Casimir bounds for spins 2 on a tetrahedron with a dangling site on each vertex

All 8 sites have spin s = 2. H = Σ J Sᵢ·Sⱼ over 10 bonds:
J = 4 on 1–3, 2–4
J = 2 on 1–5, 2–6, 3–7, 4–8
J = 1 on 1–2, 1–4, 2–3, 3–4
Bound E₀, the lowest of its 390,625 energies, by splitting H into solvable pieces.

Bounds are rounded outwards (lower ones down, upper ones up). Gaps, the slack and its shares come from the printed numbers.

If H is a sum of pieces, E₀ is at least the sum of their lowest eigenvalues. S(A) sums the spins on the sites A, so S(A)² = Σ s(s+1) + 2Σ Sᵢ·Sⱼ. Two such spins of sizes a and b, coupled to c (written a ⊗ b → c), have S(A)·S(B) = [c(c+1) − a(a+1) − b(b+1)]/2. Images are under the 8 symmetries generated by (2 4)(6 8) and (1 2)(3 4)(5 6)(7 8).

Minimizing each bond, E₀ ≥ −4×2×(2 + 1) − 2×4×2×(2 + 1) − 4×2×2×(2 + 1) = −120. That would need S₁·S(2,3,4,5) = −4×6 = −24, below its minimum −18.

A star is a site with some of its neighbours. A linear program shares the couplings among stars:
  0.5 S₁·S(2,3,4,5) ≥ −0.5×2×(8 + 1) = −9; likewise S₂·S(1,3,4,6), S₃·S(1,2,4,7) and S₄·S(1,2,3,8)
  1.5 S₁·S(3,5) ≥ −1.5×2×(4 + 1) = −15; likewise S₂·S(4,6), S₃·S(1,7) and S₄·S(2,8)
Pairs in several pieces get their full J: 2×0.5 = 1 on 1–2; 2×1.5 + 2×0.5 = 4 on 1–3; 1.5 + 0.5 = 2 on 1–5 (and pairs equivalent by symmetry). So E₀ ≥ −4×9 − 4×15 = −96. No weights do better: ⟨Sᵢ·Sⱼ⟩ = −4 on 1–2, 1–3, 1–4, 2–3, 2–4, 3–4; −6 on 1–5, 2–6, 3–7, 4–8 obeys all such inequalities at this energy. But it makes S(1,2,3,4)² = 24 + 2×(−6×4) = −24, below its minimum 0.

Adding triangles and tetrahedra:
  0.5 S(1,2,3,4)² ≥ 0
  1.5 S₁·S(3,5) ≥ −1.5×2×(4 + 1) = −15; likewise S₂·S(4,6), S₃·S(1,7) and S₄·S(2,8)
  0.5 S₁·S₅ ≥ −0.5×2×(2 + 1) = −3; likewise S₂·S₆, S₃·S₇ and S₄·S₈
Pairs in several pieces get their full J: 2×1.5 + 1 = 4 on 1–3; 1.5 + 0.5 = 2 on 1–5 (and pairs equivalent by symmetry). Subtract the squares' s(s+1) terms, 2×6 = 12. So E₀ ≥ −4×15 − 4×3 − 12 = −84. Bicliques such as S(1,2)·S(3,4) gain nothing.

S(A)², S(B)² and S(A)·S(B) commute, so mixed pieces are solvable too, bonded or not:
  0.3 S₁·S(2,3,4,5) + 0.06 S(2,3,4,5)² is least at 2 ⊗ 5 → 3: 0.3×(−12) + 0.06×30 = −1.8 [4 images]
  −0.12 S₅·S(2,3,4) + 0.04 S(2,3,4)² is least at 2 ⊗ 3 → 5: −0.12×6 + 0.04×12 = −0.24 [4 images]
  1.5 S₁·S(3,5) ≥ −1.5×2×(4 + 1) = −15; likewise S₂·S(4,6), S₃·S(1,7) and S₄·S(2,8)
  0.2 S₁·S₅ ≥ −0.2×2×(2 + 1) = −1.2; likewise S₂·S₆, S₃·S₇ and S₄·S₈
Pairs in several pieces get their full J: 2×0.3 + 2×0.12 + 2×0.08 = 1 on 1–2; 2×1.5 + 2×0.3 + 2×0.12 + 2×0.08 = 4 on 1–3; 1.5 + 0.3 + 0.2 = 2 on 1–5; 0.12 − 0.12 = 0 on 1–6, 1–7 (and pairs equivalent by symmetry). Subtract the squares' s(s+1) terms, 1.44×6 = 8.64. So E₀ ≥ −4×1.8 − 4×0.24 − 4×15 − 4×1.2 − 8.64 = −81.6.

Any state's mean energy bounds E₀ from above. A collinear state with 3, 4, 5, 6 down frustrates 1–2, 3–4 and gives −2×16 − 4×8 − 2×4 + 2×4 = −64. In a coupled state Sᵢ acts as gᵢS(A) (projection theorem), with g = 1 at first. Joining A to B adds the energy K times the product S(A)·S(B), where K = Σ J gᵢgⱼ over the bonds between them:
  Align S(1,7) to 4: g = 1/2.
  Align S(2,8) to 4: g = 1/2.
  Align S(3,5) to 4: g = 1/2.
  Align S(4,6) to 4: g = 1/2.
  S(1,7) with S(3,5), 4 ⊗ 4 → 0: product (0 − 20 − 20)/2 = −20, K = 4×(1/2)×(1/2) + 2×2×(1/2)×(1/2) = 2, energy −40.
  S(2,8) with S(4,6), 4 ⊗ 4 → 0: product (0 − 20 − 20)/2 = −20, K = 4×(1/2)×(1/2) + 2×2×(1/2)×(1/2) = 2, energy −40.
So E₀ ≤ −2×40 = −80, with S = 0.

method | certified E₀ | relative gap to −80.069
10 bonds | ≥ −120.000 | 50%
+ 44 stars | ≥ −96.000 | 20%
+ 5 triangles and tetrahedra | ≥ −84.000 | 4.9%
+ 3 bicliques | ≥ −84.000 | 4.9%
16 pieces as above | ≥ −81.600 | 1.9%
SDP, ⟨O†O⟩ ≥ 0 for O linear in the spins (7 moments, <0.1 s) | ≥ −96.001 | 20%
SDP, O quadratic (78 moments, <0.1 s) | ≥ −80.114 | 0.056%
collinear | ≤ −64.000 | 20%
coupled | ≤ −80.000 | 0.086%
matrix-product state (25 multiplets kept, S = 0, 0.5 s) | ≤ −80.069 | 0

Uncertified ⟨Sᵢ·Sⱼ⟩, averaged over images, in the matrix-product state (coupled state in brackets): −0.04 (0.00) on 1–2, −4.98 (−5.00) on 1–3, −5.01 (−5.00) on 1–5. The last split's slack, −80.069 + 81.6 = 1.531, divides among its pieces by how far their means in that state (from unrounded correlations) exceed their minima:
piece | mean | minimum | share with images
0.2 S₁·S₅ | −1.001 | −1.2 | 52%
0.3 S₁·S(2,3,4,5) + 0.06 S(2,3,4,5)² | −1.698 | −1.8 | 27%
−0.12 S₅·S(2,3,4) + 0.04 S(2,3,4)² | −0.172 | −0.24 | 18%
1.5 S₁·S(3,5) | −14.986 | −15 | 4%
Rounding makes the shares total 101%.